Temple's inequality for an inverse-square-plus-quartic potential in two dimensions

(a) A particle in two dimensions has H = −∇² + V with V = r⁴/2 + 1/r² (ħ²/2m = 1). E₀ is its lowest energy. Enclose E₀ from the mean and variance of H in simple states, with a proved bound on the next level.
(b) A particle in two dimensions has H = −∇² + V with V = r⁴/2 + 5/r² (ħ²/2m = 1). E₀ is its lowest energy with angular momentum ℓ = 2. The rest is as in (a).
(c) A particle in two dimensions has H = −∇² + V with V = r⁴/2 + 7/r² (ħ²/2m = 1). E₀ is its lowest energy with angular momentum ℓ = 3. The rest is as in (a).

Bounds are rounded outwards (lower ones down, upper ones up), ρ is rounded down, and energy variances are rounded up. Gaps and percentages come from the rounded numbers as printed.

(a) The ground state has no node, so work among radial states. Here ∇²ψ = ψ″ + ψ′/r, with weight r.

Let E₁ be the next level in this sector. The isotonic potential V₀ = 9r²/4 + 1/r² has levels eₙ = (3/2)(4n + 4). Since
  V − V₀ + 81/32 = r⁴/2 − 9r²/4 + 81/32 = (1/2)(r² − 9/4)² ≥ 0
min–max gives E₁ ≥ 12 − 81/32 = 303/32.

If E₁ ≥ ρ, then (H − E₀)(H − ρ) ≥ 0, so a state of mean energy η < ρ and variance σ² gives Temple's bounds η − σ²/(ρ − η) ≤ E₀ ≤ η. Take ρ = 28/3.

For ψ = φ = r e^(−3r²/4), (H − 6)ψ = (r⁴/2 − 9r²/4)φ. Averaging over the normalized φ², ⟨rⁿ⁺²⟩/⟨rⁿ⟩ = (n + 4)/3, so ⟨r²⟩ = 4/3, ⟨r⁴⟩ = 8/3, ⟨r⁶⟩ = 64/9 and ⟨r⁸⟩ = 640/27. Then
  (ψ, (H − 6)ψ) = ⟨r⁴/2 − 9r²/4⟩ = 4/3 − 3 = −5/3
  ‖(H − 6)ψ‖² = ⟨r⁸/4 − 9r⁶/4 + 81r⁴/16⟩ = 160/27 − 16 + 27/2 = 185/54
so η = 6 − 5/3 = 13/3 and σ² = 185/54 − (5/3)² = 35/54. Thus E₀ ≥ 13/3 − (35/54)/(28/3 − 13/3) = 227/54 > 4.2037.

For ψ = (1 + r²/2)φ with φ = r e^(−r²), (H − 4)ψ = (r⁶/4 − 3r⁴/2 + 2r²)φ. Averaging over the normalized φ², ⟨rⁿ⁺²⟩/⟨rⁿ⟩ = (n + 4)/4, so ⟨r²⟩ = 1, ⟨r⁴⟩ = 3/2, ⟨r⁶⟩ = 3, ⟨r⁸⟩ = 15/2, ⟨r¹⁰⟩ = 45/2 and ⟨r¹²⟩ = 315/4. Then
  ‖ψ‖² = ⟨r⁴/4 + r² + 1⟩ = 3/8 + 1 + 1 = 19/8
  (ψ, (H − 4)ψ) = ⟨r⁸/8 − r⁶/2 − r⁴/2 + 2r²⟩ = 15/16 − 3/2 − 3/4 + 2 = 11/16
  ‖(H − 4)ψ‖² = ⟨r¹²/16 − 3r¹⁰/4 + 13r⁸/4 − 6r⁶ + 4r⁴⟩ = 315/64 − 135/8 + 195/8 − 18 + 6 = 27/64
so η = 4 + (11/16)/(19/8) = 163/38 and σ² = (27/64)/(19/8) − (11/38)² = 271/2888. Thus E₀ ≥ 163/38 − (271/2888)/(28/3 − 163/38) = 9823/2300 > 4.2708.

So 4.2708 ≤ E₀ ≤ 4.2895, a gap of 0.67% of the zero-point energy (2.78). Numerically (uncertified) E₀ ≈ 4.28140. On the same scale the lower bounds 4.2037 and 4.2708 miss it by 2.8% and 0.38%, and the upper bounds 4.3334 and 4.2895 by 1.9% and 0.29%. By Eckart's inequality the last state has a squared overlap of at least (ρ − η)/(ρ − E₀) ≥ (575/114)/(28/3 − 4.2708) ≥ 0.9963 with the true one.

(b) Writing ψ = r²e^(2iθ)f(r) makes f a radial function in 6 dimensions, with ∇²f = f″ + 5f′/r and weight r⁵.

The isotonic potential V₀ = 4r² + 5/r² has levels eₙ = 2(4n + 8). Since
  V − V₀ + 8 = r⁴/2 − 4r² + 8 = (1/2)(r² − 4)² ≥ 0
min–max gives E₁ ≥ 24 − 8 = 16.

Take ρ = 16.

For f = φ = r e^(−5r²/6), (H − 40/3)f = (r⁴/2 − 25r²/9)φ. Averaging over the normalized φ², ⟨rⁿ⁺²⟩/⟨rⁿ⟩ = 3(n + 8)/10, so ⟨r²⟩ = 12/5, ⟨r⁴⟩ = 36/5, ⟨r⁶⟩ = 648/25 and ⟨r⁸⟩ = 13608/125. Then
  (f, (H − 40/3)f) = ⟨r⁴/2 − 25r²/9⟩ = 18/5 − 20/3 = −46/15
  ‖(H − 40/3)f‖² = ⟨r⁸/4 − 25r⁶/9 + 625r⁴/81⟩ = 3402/125 − 72 + 500/9 = 12118/1125
so η = 40/3 − 46/15 = 154/15 and σ² = 12118/1125 − (46/15)² = 1538/1125. Thus E₀ ≥ 154/15 − (1538/1125)/(16 − 154/15) = 32341/3225 > 10.028.

So 10.028 ≤ E₀ ≤ 10.267, a gap of 4.1% of the height above the bottom of the well (5.81). Numerically (uncertified) E₀ ≈ 10.1936. On the same scale the lower bound misses it by 2.9%, and the upper by 1.3%. By Eckart's inequality this state has a squared overlap of at least (ρ − η)/(ρ − E₀) ≥ (86/15)/(16 − 10.028) ≥ 0.96 with the true one.

(c) Writing ψ = r³e^(3iθ)f(r) makes f a radial function in 8 dimensions, with ∇²f = f″ + 7f′/r and weight r⁷.

The isotonic potential V₀ = 4r² + 7/r² has levels eₙ = 2(4n + 10). Since
  V − V₀ + 8 = r⁴/2 − 4r² + 8 = (1/2)(r² − 4)² ≥ 0
min–max gives E₁ ≥ 28 − 8 = 20.

Take ρ = 20.

For f = φ = r e^(−9r²/10), (H − 18)f = (r⁴/2 − 81r²/25)φ. Averaging over the normalized φ², ⟨rⁿ⁺²⟩/⟨rⁿ⟩ = 5(n + 10)/18, so ⟨r²⟩ = 25/9, ⟨r⁴⟩ = 250/27, ⟨r⁶⟩ = 8750/243 and ⟨r⁸⟩ = 350000/2187. Then
  (f, (H − 18)f) = ⟨r⁴/2 − 81r²/25⟩ = 125/27 − 9 = −118/27
  ‖(H − 18)f‖² = ⟨r⁸/4 − 81r⁶/25 + 6561r⁴/625⟩ = 87500/2187 − 350/3 + 486/5 = 224632/10935
so η = 18 − 118/27 = 368/27 and σ² = 224632/10935 − (118/27)² < 1.45. Thus E₀ ≥ 368/27 − 1.45/(20 − 368/27) > 13.402.

So 13.402 ≤ E₀ ≤ 13.630, a gap of 2.8% of the height above the bottom of the well (8.07). Numerically (uncertified) E₀ ≈ 13.5546. On the same scale the lower bound misses it by 1.9%, and the upper by 0.93%. By Eckart's inequality this state has a squared overlap of at least (ρ − η)/(ρ − E₀) ≥ (172/27)/(20 − 13.402) ≥ 0.965 with the true one.